Handy–Bessis bounds for the well x⁶ + 0.1x⁵

A particle on the whole line has H = p² + V, with V = x⁶ + 0.1x⁵ and ħ = 2m = 1. Bound the lowest level, E₀.

Bounds, including derived ones, are rounded outwards (lower ones down, upper ones up). Widths come from the printed numbers.

The lowest state has no node, so μₜ = ∫xᵗψ dx are the moments of a positive measure. For a test function h, (H − E)h = R with
  R = −h″ + (x⁶ + 0.1x⁵ − E)h.
At E = E₀, ∫Rψ dx = 0. Taking h = xᵗ gives
  μₜ₊₆ + 0.1μₜ₊₅ − Eμₜ − t(t − 1)μₜ₋₂ = 0
With μ₀ = 1, in terms of E, μ₁, μ₂, μ₃ and μ₅,
  μ₆ = E − 0.1μ₅
  μ₇ = −0.1E + Eμ₁ + 0.01μ₅
  μ₈ = 2 + 0.01E − 0.1Eμ₁ + Eμ₂ − 0.001μ₅
  μ₉ = (−2000 − 10E + 60000μ₁ + 100Eμ₁ − 1000Eμ₂ + 10000Eμ₃ + μ₅)/10000

Their Hankel matrix must be positive. For instance,
  μ₄μ₆ − μ₅² = Eμ₄ − 0.1μ₄μ₅ − μ₅² ≥ 0
  μ₆μ₈ − μ₇² = 2E + 0.1E²μ₁ + E²μ₂ − 0.2μ₅ − E²μ₁² − 0.01Eμ₁μ₅ − 0.1Eμ₂μ₅ ≥ 0
Where that fails, some h has R > 0, which the integral above forbids at E₀. At E = 0.9,
  h = x⁴ − 7x² + 13.2
  h″ = 12x² − 14
  R = x¹⁰ + 0.1x⁹ − 7x⁸ − 0.7x⁷ + 13.2x⁶ + 1.32x⁵ − 0.9x⁴ − 5.7x² + 2.12
R is positive, with minimum 0.10 at x ≈ −0.733. As h > 0 too, the local energy E + R/h exceeds E, and E₀ > 0.9 (Barta).
At E = 1.5,
  h = x⁶ − 15x⁴ + 76x² − 104
  h″ = 30x⁴ − 180x² + 152
  R = x¹² + 0.1x¹¹ − 15x¹⁰ − 1.5x⁹ + 76x⁸ + 7.6x⁷ − 105.5x⁶ − 10.4x⁵ − 7.5x⁴ + 66x² + 4
R is positive, with minimum 4.0 at x = 0. Here h changes sign at x ≈ ±1.47. Kept only where h < 0, so that hR < 0, the test function is a trial state of energy below E, so E₀ < 1.5.
The table has the best bounds found as more moments are used, each with an exactly checked h. Diagonalization guides the search for E. The interval's width is relative to the first excitation energy, E₁ − E₀ ≈ 3.19.

moments up to | matrix size | E₀ | width | seconds
x⁶ | 4 | ≥ −0.1 | — | 0.02
x⁸ | 5 | ≥ −0.1 | — | 0.02
x¹⁰ | 6 | ≥ 0.95 | — | 0.03
x¹² | 7 | [1.01, 1.37] | 0.11 | 0.04
x¹⁴ | 8 | [1.01, 1.180] | 0.053 | 0.05
x¹⁶ | 9 | [1.106, 1.180] | 0.023 | 0.06
x²⁰ | 11 | [1.129, 1.1457] | 0.0052 | 0.08
x²⁴ | 13 | [1.1431, 1.1455] | 7.5×10⁻⁴ | 0.1
x²⁸ | 15 | [1.14364, 1.14389] | 7.8×10⁻⁵ | 0.1
x³² | 17 | [1.143751, 1.143790] | 1.2×10⁻⁵ | 0.2
x⁴⁰ | 21 | [1.14378330, 1.14378401] | 2.2×10⁻⁷ | 0.4

Any positive factor may multiply both the measure and the test function, which changes the recursion. With moments up to x¹², and factors scaled to the diagonalized state's size:

factor | E₀ | width
exp(−0.3x²) | [1.08, 1.48] | 0.13
exp(−x²) | [0.94, 1.20] | 0.082
exp(−2x²) | [1.106, 1.47] | 0.11
exp(−0.2x⁴) | [0.91, 1.24] | 0.10
exp(−0.5x⁴) | ≤ 1.44 | —
exp(−1.3x⁴) | ≤ 1.8 | —

With the factor exp(−x²),
  R = −h″ + 4xh′ + (x⁶ + 0.1x⁵ − 4x² + 2 − E)h
  μₜ₊₆ + 0.1μₜ₊₅ − 4μₜ₊₂ + [2(2t + 1) − E]μₜ − t(t − 1)μₜ₋₂ = 0
At E = 1.11,
  h = x⁸ − 6x⁶ + x⁴ − 1.3x³ + 23.5x² − 1.3x + 54.3
  h′ = 8x⁷ − 36x⁵ + 4x³ − 3.9x² + 47x − 1.3
  h″ = 56x⁶ − 180x⁴ + 12x² − 7.8x + 47
  R = x¹⁴ + 0.1x¹³ − 6x¹² − 0.6x¹¹ − 3x¹⁰ − 1.2x⁹ + 80.26x⁸ + 1.05x⁷ − 155.17x⁶ + 10.63x⁵ + 102.89x⁴ − 11.557x³ − 20.285x² + 1.443x + 1.327
R is positive, with minimum 0.046 at x ≈ −0.335. Also h > 0, so E₀ > 1.11.
At E = 1.22,
  h = x⁶ + x⁴ + 0.3x³ − 6.6x² + 0.3x − 16
  h′ = 6x⁵ + 4x³ + 0.9x² − 13.2x + 0.3
  h″ = 30x⁴ + 12x² + 1.8x − 13.2
  R = x¹² + 0.1x¹¹ + x¹⁰ + 0.4x⁹ − 10.57x⁸ − 0.36x⁷ + 4.81x⁶ − 2.8x⁵ + 13.18x⁴ + 2.634x³ − 5.948x² − 0.366x + 0.72
R is positive, with minimum 0.034 at x ≈ −0.493. Here h changes sign at x ≈ −1.75 and 1.71, so E₀ < 1.22.

moments up to | E₀ with this factor | width | seconds
x⁶ | ≥ −1.3 | — | 0.02
x⁸ | [0.92, 2.5] | 0.50 | 0.03
x¹⁰ | [0.93, 1.36] | 0.13 | 0.04
x¹² | [0.94, 1.20] | 0.082 | 0.05
x¹⁴ | [1.119, 1.194] | 0.024 | 0.06
x¹⁶ | [1.135, 1.169] | 0.011 | 0.07
x²⁰ | [1.1412, 1.1450] | 0.0012 | 0.1
x²⁴ | [1.14363, 1.14401] | 1.2×10⁻⁴ | 0.1
x²⁸ | [1.143768, 1.143806] | 1.2×10⁻⁵ | 0.2
x³² | [1.1437791, 1.1437847] | 1.8×10⁻⁶ | 0.3
x⁴⁰ | [1.14378365, 1.14378375] | 3.1×10⁻⁸ | 0.5

Perturbation theory about the oscillator 4x², whose lowest state is exp(−x²), multiplies that state by 1 + h₁ + h₂ + …, with
  h₁ = (−120x + 3675x² − 80x³ − 750x⁴ − 48x⁵ − 400x⁶)/9600
Its partial sums, of the terms as rounded, compare with the best bounds on E₀ as follows.

order | energy term | sum | (sum − nearer bound)/(E₁ − E₀)
0 and 1 | 79/64 ≈ 1.2344 | 1.2344 | 0.028
2 | −2889/25600 ≈ −0.1129 | 1.1215 | −0.0070
3 | ≈ 0.1616 | 1.2831 | 0.044
4 | ≈ −1.1301 | 0.1530 | −0.31
5 | ≈ 11.3140 | 11.4670 | 3.2
6 | ≈ −159.9376 | −148.4706 | −47

Let E* be the lowest level for V = x⁶ + 0.05x⁵. With test functions exp(−x²) h,
  R = −h″ + 4xh′ + (x⁶ + 0.05x⁵ − 4x² + 2 − E)h
  μₜ₊₆ + 0.05μₜ₊₅ − 4μₜ₊₂ + [2(2t + 1) − E]μₜ − t(t − 1)μₜ₋₂ = 0
  μ₆ = −2 + E + 4μ₂ − 0.05μ₅
  μ₇ = (40 − 20E − 2400μ₁ + 400Eμ₁ − 80μ₂ + 1600μ₃ + μ₅)/400
  μ₈ = (15960 + 20E + 2400μ₁ − 400Eμ₁ − 79920μ₂ + 8000Eμ₂ − 1600μ₃ + 32000μ₄ − μ₅)/8000
At E = 0.9,
  h = x⁶ + 1000x² + 1860
  h′ = 6x⁵ + 2000x
  h″ = 30x⁴ + 2000
  R = x¹² + 0.05x¹¹ + 996x⁸ + 50x⁷ + 1885.1x⁶ + 93x⁵ − 4030x⁴ + 1660x² + 46
R is positive, with minimum 46 at x = 0. Also h > 0, so E* > 0.9.
At E = 1.22,
  h = x⁶ + x⁴ + 0.2x³ − 6.6x² + 0.2x − 16
  h′ = 6x⁵ + 4x³ + 0.6x² − 13.2x + 0.2
  h″ = 30x⁴ + 12x² + 1.2x − 13.2
  R = x¹² + 0.05x¹¹ + x¹⁰ + 0.25x⁹ − 10.59x⁸ − 0.13x⁷ + 4.79x⁶ − 1.6x⁵ + 13.18x⁴ + 1.756x³ − 5.948x² − 0.244x + 0.72
R is positive, with minimum 0.042 at x ≈ −0.487. Here h changes sign at x ≈ −1.75 and 1.71, so E* < 1.22.
Moments up to x⁴⁰ put E* in [1.14454802, 1.14454812], and E* − E₀ in [0.00076427, 0.00076447].